Exactly solvable pieces for the spin-2 Heisenberg model on a bond-depleted diamond lattice, J = (1, 1/2, 1)

Spins 2 sit on an infinite diamond lattice with 1/4 of its bonds removed. Its 3D cell has four sites (A, B1, B2, C), and C(1,−1,−1) is C shifted by (1,−1,−1) cells. Each cell's six bonds form three symmetry classes:
class 1, J₁ = 1: A–B1, A–B2 (making three-site paths)
class 2, J₂ = 1/2: B1–C, B2–C(1,−1,−1) (making three-site paths)
class 3, J₃ = 1: A–B1(1,0,0), A–B2(0,1,0) (making three-site paths)
H = Σ J Sᵢ·Sⱼ counts each bond once, with ħ = 1. Bound the ground-state energy per site, e.

Decimal bounds are rounded outwards (lower ones down, upper ones up). Gaps and percentages come from the printed numbers.

Let cₖ be the mean of ⟨S·S⟩ over class k. The classes have 1/2, 1/2 and 1/2 bonds per site, so e = (1/2)c₁ + (1/4)c₂ + (1/2)c₃. An operator inequality on a small piece, averaged over its symmetry copies, constrains c₁, c₂ and c₃ in any state. Minimizing e under such constraints gives a lower bound. A piece's sites are numbered as listed, and a sum of spins shares its letter with its quantum number.

Single bonds allow −6 ≤ c₁, c₂, c₃ ≤ 4, so e ≥ −15/2, with the optimum c = (−6, −6, −6).

Stars.
(a) On the three-arm star {B1, A, C, A(−1,0,0)}, K = S₂+S₃+S₄ and T = S₁+K give S₁·K = (1/2)T(T+1) − (1/2)K(K+1) − 3, with minimum −14 at (K, T) = (6, 4) (next −12 at (5, 3), then −10 at (4, 2)). Its bonds 1–2 (class 1), 1–3 (class 2) and 1–4 (class 3) give c₁ + c₂ + c₃ ≥ −14, which the last optimum's −18 violates.
(b) On the four-arm star {A, B1, B2, B1(1,0,0), B2(0,1,0)}, K = S₂+S₃+S₄+S₅ and T = S₁+K give S₁·K = (1/2)T(T+1) − (1/2)K(K+1) − 3, with minimum −18 at (K, T) = (8, 6) (next −16 at (7, 5), then −14 at (6, 4)). Its bonds 1–2, 1–3 (class 1) and 1–4, 1–5 (class 3) give 2c₁ + 2c₃ ≥ −18, which the last optimum's −24 violates.
By (a) and (b), e = (1/4)(c₁ + c₂ + c₃) + (1/8)(2c₁ + 2c₃) ≥ −7/2 − 9/4 = −23/4, now at c = (−4, −5, −5).

Trial states give upper bounds.
Put B1 and B2 down and A and C up in every cell. Then 2 of 2, 2 of 2 and 2 of 2 bonds are antiparallel, so c = (−4, −4, −4) and e ≤ −5.
On each antiparallel bond, with i up and j down, now apply exp(−2iθ SˣᵢSʸⱼ), and write s = sin θ, u = cos θ. These gates commute, and a partner of spin S shortens a site's mean spin by u^(2S). Summing 2S over a site's partners gives m = 16 (A), 12 (B1, B2) and 8 (C). With g = uᵐ⁻¹, a gated bond's ⟨S·S⟩ is multiplied by gᵢgⱼ + s(gᵢ + gⱼ):
  c₁ = −4u²⁶ − 4su¹¹ − 4su¹⁵
  c₂ = −4u¹⁸ − 4su⁷ − 4su¹¹
  c₃ = −4u²⁶ − 4su¹¹ − 4su¹⁵
At s = 0.08, c ≈ (−4.2935, −4.3972, −4.2935) and e ≤ −5.3928.

Each row keeps the pieces above it, except in the last column. Gaps run from the exact fractions above to the −5.3928 of the gated state, relative to its magnitude.
pieces added | inequalities kept for these pieces (the strongest for each left side) | e ≥ | gap | e ≥ from these and single bonds
single bonds | 6 | −7.5000 | 39% | −7.5000
stars | 9 | −5.7500 | 6.6% | −5.7500
Of the inequalities kept in all rows together, seven aren't printed above, as no bound in the table needs them.

So −5.7500 ≤ e ≤ −5.3928. The gated state leaves slack 1.0158 in (a) and 0.8260 in (b). Multiplied by 1/4 and 1/8, that is 71% and 29% of the gap of 0.3572. With e ≤ −5.3928, the inequalities above force c₁ ≤ −1.785; c₂ ≤ −3.571; c₃ ≤ −1.785.

Varying J₃ alone also uses:
  2c₁ ≥ −10, from equal weights on the two-arm star {A, B1, B2}
  2c₂ ≥ −10, from equal weights on the two-arm star {C, B1, B2(−1,1,1)}
  c₁ + 2c₃ ≥ −14, from equal weights on the three-arm star {A, B1, B1(1,0,0), B2(0,1,0)}
The bound is then a broken line:
J₃ | optimal c | e ≥
0 to 1 | (−5, −5, −4) | −15/4 − 2J₃
1 to 2 | (−4, −5, −5) | −13/4 − (5/2)J₃